Certified correlations of the spin-(½, 1) XXZ two-leg ladder with biquadratic exchange

Each cell n ∈ ℤ has spins aₙ and bₙ of lengths ½ and 1 (ħ = 1), and

H = Σₙ [aˣₙaˣₙ₊₁ + aʸₙaʸₙ₊₁ + bˣₙbˣₙ₊₁ + bʸₙbʸₙ₊₁ + 2 (aᶻₙaᶻₙ₊₁ + bᶻₙbᶻₙ₊₁ + aᶻₙbᶻₙ) + aˣₙbˣₙ + aʸₙbʸₙ − 0.5 (bₙ·bₙ₊₁)²].

Bound the mean of O = aˣₙbˣₙ + aʸₙbʸₙ, averaged over n, in every ground state, and then other correlations.

Bounds, including those on probabilities, are rounded outwards (lower ones down, upper ones up). Widths and probabilities come from the printed bounds.

The spectrum of O runs from about −0.707 to about 0.707. A matrix-product state of bond dimension χ = 48 has energy at most U = −4.8904 per cell. A ground state of H is a trial state for H + tΣₙO, so if that operator's energy is at least L(t), then t⟨O⟩ ≥ L(t) − U.

For t = 2, that operator is the sum of the translates of

K = aˣ₂aˣ₃ + aʸ₂aʸ₃ + 0.6 (bˣ₁bˣ₂ + bʸ₁bʸ₂) + 0.4 (bˣ₂bˣ₃ + bʸ₂bʸ₃) + 2 aᶻ₂aᶻ₃ + 0.4 bᶻ₁bᶻ₂ + 1.6 bᶻ₂bᶻ₃ + 2.1 (aˣ₂bˣ₂ + aʸ₂bʸ₂) + 0.9 (aˣ₃bˣ₃ + aʸ₃bʸ₃) + 2.2 aᶻ₂bᶻ₂ − 0.2 aᶻ₃bᶻ₃ − 0.3 (b₁·b₂)² − 0.2 (b₂·b₃)².

The lowest sectors of K begin at −5.567 for total Sᶻ = 0, −5.740 for ±1 and −4.814 for ±2. So ⟨O⟩ ≥ (−5.740 + 4.8904)/2 ≥ −0.425.

For t = −2, take

K = aˣ₂aˣ₃ + aʸ₂aʸ₃ + 0.45 (bˣ₁bˣ₂ + bʸ₁bʸ₂) + 0.55 (bˣ₂bˣ₃ + bʸ₂bʸ₃) + 2 aᶻ₂aᶻ₃ + 0.55 bᶻ₁bᶻ₂ + 1.45 bᶻ₂bᶻ₃ − 0.75 (aˣ₂bˣ₂ + aʸ₂bʸ₂) − 0.25 (aˣ₃bˣ₃ + aʸ₃bʸ₃) + 2.95 aᶻ₂bᶻ₂ − 0.95 aᶻ₃bᶻ₃ − 0.35 (b₁·b₂)² − 0.15 (b₂·b₃)².

The lowest sectors of K begin at −4.704 for total Sᶻ = 0, −5.113 for ±1 and −4.878 for ±2. So ⟨O⟩ ≤ (−5.113 + 4.8904)/(−2) ≤ 0.112.

Averaged over translations, any state's density matrix on the consecutive sites b₁, a₂, b₂, a₃, b₃, a₄, b₄ (written b₁…b₄) has equal marginals on its first and last five spins. Minimizing the energy over all such matrices, at round values of t picked with hindsight from the optimization below, gives:

t | L(t) | ⟨O⟩
−1 | −4.848 | ≤ −0.042
−0.5 | −4.867 | ≤ −0.046
−0.2 | −4.8964 | ≤ 0.030
0.2 | −4.9587 | ≥ −0.342
0.5 | −5.023 | ≥ −0.266
1 | −5.162 | ≥ −0.272

With t optimized for each side, and shown rounded, the interval closes as follows. Each row rests on separate certificates, which are not printed. Widths are fractions of the operator's spectral range.

best cluster tried of each length, by L(0) | L(0) | best t (lower, upper) | ⟨O⟩ | width | time
a₁…b₂ | −6.021 | 7.9, −4.16 | −0.647 to 0.436 | 77% | 0.1 s
b₁…b₃ | −5.047 | 1.35, −1.49 | −0.365 to 0.070 | 31% | 0.2 s
b₁…a₄ | −4.938 | 0.759, −0.749 | −0.293 to −0.041 | 18% | 0.5 s
b₁…b₄ | −4.925 | 0.64, −0.659 | −0.261 to −0.052 | 15% | 6 s

Without any U, b₁…b₄ allows −0.708 to 0.708; with U = −4.49999 (χ = 1), −0.517 to 0.208; with U = −4.801 (χ = 2), −0.356 to 0.041; with U = −4.878 (χ = 4), −0.279 to −0.034.

The same method bounds other means. The last two columns, from the density matrix that gives L(0) and from the trial state, are uncertified.

operator | spectral range | proved on b₁…b₄ | width | at L(0) | trial state
aˣₙaˣₙ₊₁ + aʸₙaʸₙ₊₁ | 1 | −0.192 to −0.033 | 16% | −0.115 | −0.088
bˣₙbˣₙ₊₁ + bʸₙbʸₙ₊₁ | 2.828 | −0.585 to −0.267 | 11% | −0.427 | −0.355
aᶻₙaᶻₙ₊₁ | 0.5 | −0.245 to −0.199 | 9.2% | −0.228 | −0.233
bᶻₙbᶻₙ₊₁ | 2 | −0.929 to −0.755 | 8.7% | −0.854 | −0.886
aˣₙbˣₙ + aʸₙbʸₙ | 1.414 | −0.261 to −0.052 | 15% | −0.156 | −0.135
aᶻₙbᶻₙ | 1 | −0.466 to −0.363 | 10% | −0.425 | −0.447
(bₙ·bₙ₊₁)² | 3 | 2.272 to 2.573 | 10% | 2.427 | 2.358
(bᶻₙ)² | 1 | 0.847 to 0.960 | 11% | 0.913 | 0.934
bᶻₙaᶻₙ₊₁ | 1 | 0.345 to 0.460 | 12% | 0.414 | 0.438

These averages over n have consequences. The spin bₙ has z component 0 with mean probability 4.0 to 15.3%.